Raising a 2-RDM bound without knowing the answer: 10 electrons in 7 orbitals of carbamic acid with its C–O3 bond stretched to 1.65 Å

Carbamic acid (CH₃NO₂, SMILES NC(=O)O, with its heavy atoms numbered from the left), with its C–O3 bond stretched from 1.20 to 1.65 Å. It lies in the xy plane. Bond lengths in Å: N–C 1.35. We keep 10 electrons in 7 localized RHF/cc-pVDZ orbitals, and freeze the other 22. Filled in the mean field: 1 = s(O3), 2 = σ(C–O3), 3 = πz(N–C), 4 = p(O3), 5 = pz(O3). Empty: 6 = πz*(N–C), 7 = σ*(C–O3).

H = Σ h_pq E_pq + ½ Σ (pq|rs)(E_pq E_rs − δ_qr E_ps), where E_pq = a_p†a_q + b_p†b_q, and a and b annihilate up and down electrons. Our bounds are for this finite model, defined by these rounded integrals, with h_pq = h_qp, (pq|rs) = (qp|rs) = (rs|pq) and all others zero. Repulsion integrals under 8 were replaced by their mean field. All energies are in millihartree.
h11 = −5767, h22 = −4839, h33 = −2934, h44 = −5118, h55 = −5046, h66 = −3219, h77 = −4686, h12 = −372, h17 = 171, h24 = 16, h27 = 767, h35 = −1, h36 = 246, h56 = −463
(11|11) = 816, (11|22) = 491, (11|33) = 197, (11|44) = 729, (11|55) = 707, (11|66) = 299, (11|77) = 623, (22|22) = 663, (22|33) = 294, (22|44) = 502, (22|55) = 504, (22|66) = 464, (22|77) = 614, (33|33) = 588, (33|44) = 208, (33|55) = 215, (33|66) = 404, (33|77) = 269, (44|44) = 736, (44|55) = 647, (44|66) = 307, (44|77) = 597, (55|55) = 697, (55|66) = 325, (55|77) = 589, (66|66) = 528, (66|77) = 420, (77|77) = 666
(12|12) = 39, (14|14) = 140, (15|15) = 132, (16|16) = 13, (17|17) = 91, (24|24) = 25, (25|25) = 30, (26|26) = 38, (27|27) = 180, (36|36) = 81, (45|45) = 34, (47|47) = 29, (56|56) = 48, (57|57) = 29, (67|67) = 27
(11|17) = 44, (11|27) = −190, (11|35) = −14, (11|36) = −34, (11|56) = 126, (22|12) = 45, (22|17) = −78, (22|27) = 22, (22|35) = 11, (22|36) = −72, (33|17) = −25, (33|24) = −9, (33|27) = 59, (33|36) = 93, (33|56) = −41, (44|12) = 31, (44|17) = −16, (44|27) = −163, (44|35) = −10, (44|36) = −35, (44|56) = 102, (55|12) = 31, (55|17) = −18, (55|27) = −148, (55|35) = −10, (55|36) = −39, (55|56) = 111, (66|17) = −44, (66|27) = 101, (66|35) = 15, (66|36) = −54, (66|56) = −49, (77|12) = 35, (77|17) = −51, (77|27) = −78, (77|36) = −60, (77|56) = 52
(12|17) = −55, (12|27) = −23, (14|24) = 26, (14|47) = −19, (15|16) = 40, (15|25) = 27, (15|57) = −18, (15|67) = −9, (16|25) = 9, (17|36) = 9, (17|56) = 11, (23|26) = −13, (23|67) = −10, (24|47) = −21, (25|26) = −15, (25|57) = −18, (25|67) = −20, (26|37) = −9, (26|57) = −11, (26|67) = 29, (27|35) = 15, (27|36) = −24, (27|56) = −74, (35|36) = −13, (35|56) = −8, (37|67) = −8, (45|46) = 9

We want a good lower bound on the energy E of the lowest singlet, and will compare with a trial state only at the end. The variational 2-RDM (two-electron reduced density matrix) lower bound, or bootstrap, is a semidefinite program. Its unknowns are the one- and two-body moments (expectation values), and it minimizes ⟨H⟩ under conditions that the true state meets. The moments that it finds, the minimizer, need not be those of any state. They can be taken real, and averaged over spin rotations and the changes of orbitals' signs that leave H unchanged. We start with the sum rules ⟨N⟩ = 10, ⟨E_pq N⟩ = 10⟨E_pq⟩ and ⟨S²⟩ = 0, and with ⟨O†O⟩ ≥ 0 for every O that removes two electrons (the P condition), adds two (Q) or moves one (G). At each step we try further conditions, going on to larger ones, up to a limit, if none gains much. We shortlist them by their results, and from that list keep the cheapest that gains at least three quarters as much as the best.

For orbital 1, say, α1 = a1†a1, β1 = b1†b1, α1′ = 1 − α1, n1 = E11, m1 = 2 − n1, S1 is its spin, and s1 and d1 project on single and double occupation. Numbers are computed in floating point unless they are called proved. Proved bounds are rounded outwards. Unproved energies and gains can be off by 1 in their last digit, as we round them so that they add up. Working uses the printed numbers, an expectation value given without working uses the unrounded moments, and a 0 may be a small number rounded.

Step 1. P, Q and G give −26802.527. We show a few of the moments, rounded, in units of 10⁻⁴.
moment | meaning | minimizer
n6 | electrons in πz*(N–C) | 952
n7 | electrons in σ*(C–O3) | 846
m5 | holes in pz(O3) | 828
m2n7 | holes in σ(C–O3) times electrons in σ*(C–O3) | 1144
m5n6 | holes in pz(O3) times electrons in πz*(N–C) | 940
n6n7 | electrons in πz*(N–C) times electrons in σ*(C–O3) | 614
S5·S6 | spin correlation of pz(O3) and πz*(N–C) | −504
S2·S7 | spin correlation of σ(C–O3) and σ*(C–O3) | −256
S2·S5 | spin correlation of σ(C–O3) and pz(O3) | −100
E72E65 | electrons from σ(C–O3) to σ*(C–O3) and from pz(O3) to πz*(N–C) | 3352
E72² | a pair from σ(C–O3) to σ*(C–O3) | −2561
E65 | an electron from pz(O3) to πz*(N–C) | −2272

Erdahl's T1 condition is ⟨O†O + OO†⟩ ≥ 0 for any sum O of products of three annihilators. The three-body terms cancel. The negative eigenvalues of the whole T1 matrix, over spin orbitals, add up to −481 in those units, with most weight on products of the orbitals 277 (13%), 267 (13%), 227 (8%) and 566 (8%).

To find the numbered tests, we scan thousands of simple inequalities at the minimizer, and pick a few that it breaks, favouring short ones with a large estimated gain.

(1) This tests the amplitude for moving two electrons from σ(C–O3) and πz*(N–C) to πz(N–C) and σ*(C–O3) with the T1 operators u = a2b6a7, v = b2a6a7 and w = a3a7b7, writing (u,v) for ⟨u†v + vu†⟩.
(u,u) = ⟨α2β6α7 + α2′β6′α7′⟩ = ⟨½ m2 − ¼ m2n6 − ¼ m2n7 + ¼ n6n7 − ⅓ S2·S6 + ⅓ S2·S7 − ⅓ S6·S7⟩ = ½(747) − ¼(563) − ¼(1144) + ¼(614) − ⅓(85) + ⅓(−256) − ⅓(−96) ≈ 18.6
(v,v) = ⟨β2α6α7 + β2′α6′α7′⟩ = ⟨½ m2 − ¼ m2n6 − ¼ m2n7 + ¼ n6n7 − ⅓ S2·S6 − ⅓ S2·S7 + ⅓ S6·S7⟩ = ½(747) − ¼(563) − ¼(1144) + ¼(614) − ⅓(85) − ⅓(−256) + ⅓(−96) ≈ 125
(w,w) = ⟨α3α7β7 + α3′α7′β7′⟩ = ⟨½ m3 + d7 − ½ m3n7⟩ = ½(136) + 220 − ½(103) = 236.5
(u,v) = ⟨−a2†b6†b2a6⟩ = ⟨⅔ S2·S6⟩ = ⅔(85) ≈ 57
(u,w) = ⟨−a3†b7†b6a2⟩ = ⟨−⅓ E32E76 − ⅙ E72E36⟩ = −⅓(133) − ⅙(−40) ≈ −38
(v,w) = ⟨a3†b7†b2a6⟩ = ⟨⅙ E32E76 + ⅓ E72E36⟩ = ⅙(133) + ⅓(−40) ≈ 8.8
For O = 5u − 2v + w, (O,O) = 25(18.6) + 4(125) + 236.5 − 20(57) + 10(−38) − 4(8.8) ≈ −354, which is impossible.

(2) W = S2·S7 − S2·S6 vanishes unless σ(C–O3) has an unpaired electron. If only orbital 7 has one too, W ≥ −¾, and if only 6 has, W ≥ −¼. If both have, W is 0 in the quartet and ±½√3 in the doublets. So, rounding down, W ≥ −⅞ s2.
⟨⅞ s2 + S2·S7 − S2·S6⟩ = ⅞(366) + (−256) − 85 = −20.75, which is impossible.

Braces limit O to some orbitals. Three sets in braces give the orbitals for each of O's three factors. Doublet or quartet limits O to that spin. We can ask that a few orbitals have a positive reduced density matrix, with only the electron numbers and spins that the other orbitals can complete. Its higher moments are new unknowns, shared with any other condition on those orbitals.
A condition's cost is its number of Lagrange multipliers: one for an equation or inequality, and r(r + 1)/2 for each spin block with r rows, which makes 3724 for P, Q and G. Its least eigenvalue is that of its matrix at the current minimizer, in the moments' units, with a row for each distinct product of operators. Its gain is the rise in the bound when we add it and solve again. A density matrix has a row for each allowed state. Higher moments are chosen to make the least eigenvalue as large as possible, even where kept conditions share them.
To search for good orbitals for a type of condition, we estimate the gains of many choices, solve with up to three of the most promising, and list the best. Other candidates may just take the orbitals of a numbered test. In all we solve with 8 conditions, and list 6.
condition | cost | least eigenvalue | gain
T1 on {7}{2,3}{6,7} | 24 | −14 | 0.081
(2) for every choice of orbitals | 210 | – | 0.053
T1 on {2,5,6,7} | 220 | −28 | 0.269
density matrices of {2,3,7}, {2,5,7} and {2,6,7} | 273 | −4.7 | 0.998
doublet T1 on {3,6}{2,5,6}{2,3,5,7} | 435 | −27 | 0.604
T1 on {3,6}{2,5,6}{2,3,5,7} | 480 | −27 | 0.604
We keep the density matrices of {2,3,7}, {2,5,7} and {2,6,7}, and the bound rises to −26801.529.

Step 2. From here on we mostly pick moments that have changed a lot, or that a test below depends on.
moment | meaning | last minimizer | minimizer
m2n6 | holes in σ(C–O3) times electrons in πz*(N–C) | 563 | 457
S2·S3 | spin correlation of σ(C–O3) and πz(N–C) | 1 | −13
S2·S6 | spin correlation of σ(C–O3) and πz*(N–C) | 85 | 63
E65 | an electron from pz(O3) to πz*(N–C) | −2272 | −2358
E62E75 | electrons from σ(C–O3) to πz*(N–C) and from pz(O3) to σ*(C–O3) | −644 | −901

T2 is like T1, but for products of a creator followed by two annihilators. The negative eigenvalues of T1 add up to −323, led by 567 (12%), 566 (10%), 277 (9%) and 266 (8%). Those of T2 add up to −2871, led by 2†56 (4%), 2†57 (3%), 5†26 (3%) and 6†57 (3%).

We solve with 12 conditions, and list 8.
condition | cost | least eigenvalue | gain
density matrices of {2,3,5}, {2,5,6}, {3,5,6} and {3,5,7} | 364 | −2.2 | 0.480
T1 on {3,6}{2,5,6}{2,3,5,7} | 480 | −18 | 0.212
density matrix of {2,5,6,7} | 507 | −2.8 | 1.514
doublet T1 on {2,5,6}{3,6,7}{2,3,5,7} | 666 | −24 | 0.337
T1 on {2,5,6}{3,6,7}{2,3,5,7} | 721 | −24 | 0.337
T1 on {2,3,5,6,7} | 875 | −32 | 0.419
T2 on {2,5,6,7} | 2380 | −39 | 0.429
doublet T1 on {1,2,3,5,6,7} | 2485 | −40 | 0.821
We keep the density matrix of {2,5,6,7}, and the bound rises to −26800.015.

Step 3.
moment | meaning | last minimizer | minimizer
S4·S6 | spin correlation of p(O3) and πz*(N–C) | 0 | −12
S5·S6 | spin correlation of pz(O3) and πz*(N–C) | −502 | −461
S6·S7 | spin correlation of πz*(N–C) and σ*(C–O3) | −90 | −110
E65² | a pair from pz(O3) to πz*(N–C) | −1186 | −1303
E72E56 | electrons from σ(C–O3) to σ*(C–O3) and from πz*(N–C) to pz(O3) | −506 | −437

The negative eigenvalues of T1 add up to −123, led by 366 (23%), 566 (14%), 277 (13%) and 577 (9%). Those of T2 add up to −1305, led by 5†36 (4%), 3†37 (3%), 3†36 (3%) and 2†27 (2%).

(3) An odd number of electrons in πz*(N–C) leaves a net spin. With Y = n6 − 1 and T = 2 S4 + S6, Y + 2Tz is odd, so its square is at least 1, and averaging over rotations gives 3Y² + 4T² ≥ 3.
⟨Y²⟩ = ⟨1 − n6 + 2 d6⟩ = 10000 − 931 + 2(113) = 9295
⟨T²⟩ = ⟨3 s4 + ¾ s6 + 4 S4·S6⟩ = 3(7) + ¾(705) + 4(−12) ≈ 502
⟨3Y² + 4T² − 3⟩ = 3(9295) + 4(502) − 30000 = −107, which is impossible.

T2′ extends T2 by letting each of its two squares add its own single annihilators, on any of the same orbitals, to O.
We solve with 10 conditions, and list 9.
condition | cost | least eigenvalue | gain
(3) alone | 1 | – | 0.044
density matrix of {4,6} | 15 | −1.0 | 0.044
doublet T1 on {3,6,7}{1,2,5,6}{1,2,5,6,7} | 1596 | −14 | 0.170
T1 on {2,3,6}{1,2,5,6,7}{1,3,5,6,7} | 2143 | −19 | 0.235
doublet T1 on {1,2,3,5,6,7} | 2485 | −20 | 0.264
T2′ on {2,3,5,6}†{2,3,5,6,7}{2,3,5,6,7} | 6925 | −15 | 0.449
all of T1 | 6958 | −21 | 0.387
T2′ on {2,3,5,6,7} | 10455 | −25 | 0.696
T2 on {1,2,3,5,6,7}†{1,2,5,6}{1,2,3,6,7} | 20961 | −19 | 1.251
We keep T2 on {1,2,3,5,6,7}†{1,2,5,6}{1,2,3,6,7}, and the bound rises to −26798.764.

Step 4.
moment | meaning | last minimizer | minimizer
n7 | electrons in σ*(C–O3) | 797 | 769
m3n7 | holes in πz(N–C) times electrons in σ*(C–O3) | 58 | 24
n6n7 | electrons in πz*(N–C) times electrons in σ*(C–O3) | 466 | 407
E74² | a pair from p(O3) to σ*(C–O3) | −565 | −619
E52E76 | electrons from σ(C–O3) to pz(O3) and from πz*(N–C) to σ*(C–O3) | 393 | 374

The negative eigenvalues of T1 add up to −34, led by 366 (21%), 277 (19%), 566 (17%) and 477 (14%). Those of T2 add up to −244, led by 2†27 (5%), 3†37 (4%), 7†27 (4%) and 4†47 (3%).

condition | cost | least eigenvalue | gain
all of T1 | 6958 | −6.0 | 0.043
T2′ on {2,3,5,6,7} | 10455 | −3.3 | 0.167
We keep T2′ on {2,3,5,6,7}, and the bound rises to −26798.597.

We stop here, as the conditions' gains have become small next to their total so far.

How much is still missing? The bound has risen by 3.930, while the sum of T2's negative eigenvalues, in units of 10⁻⁴, has gone from −4168 to −173. But that sum can't see what T2 itself misses, so a small one doesn't mean a small gap. To know, we need an upper bound.
A configuration lists the number of electrons in each orbital. The upper bound comes from a trial state, here the lowest singlet eigenvector, at −26797.514. Its main configurations, with their weights rounded down, are 2222200 90.4%, 2222110 3.0%, 2122111 2.9%, 2022202 1.4%, 2202220 0.48%, 2222020 0.38%. So the gap was 5.013 and is now 1.083, with 78% of it closed.

These four additions cost 32196. Leaving out each addition in turn would lose 0.000, 0.241, 0.722 and 0.167. So the density matrices of {2,3,7}, {2,5,7} and {2,6,7} could now be dropped. For comparison, P, Q and G would leave 3.091 with all of T1 at a cost of 6958, or 0.539 with all of T2′ at a cost of 74781.

For the conditions that we kept, the Lagrange multipliers write H as a constant plus terms with nonnegative expectation values (a sum-of-squares certificate, too long to print). Rounding them and the trial state, checking in exact arithmetic and rounding the result outwards proves −26798.598 ≤ E ≤ −26797.513.
Evaluating the certificate in the trial state shows where the remaining gap is, rounded so as to add up: 0.044 in P, 0.089 in Q, 0.261 in G, 0.013 in the density matrices of {2,3,7}, {2,5,7} and {2,6,7}, 0.162 in the density matrix of {2,5,6,7}, 0.303 in T2 on {1,2,3,5,6,7}†{1,2,5,6}{1,2,3,6,7} and 0.211 in T2′ on {2,3,5,6,7}.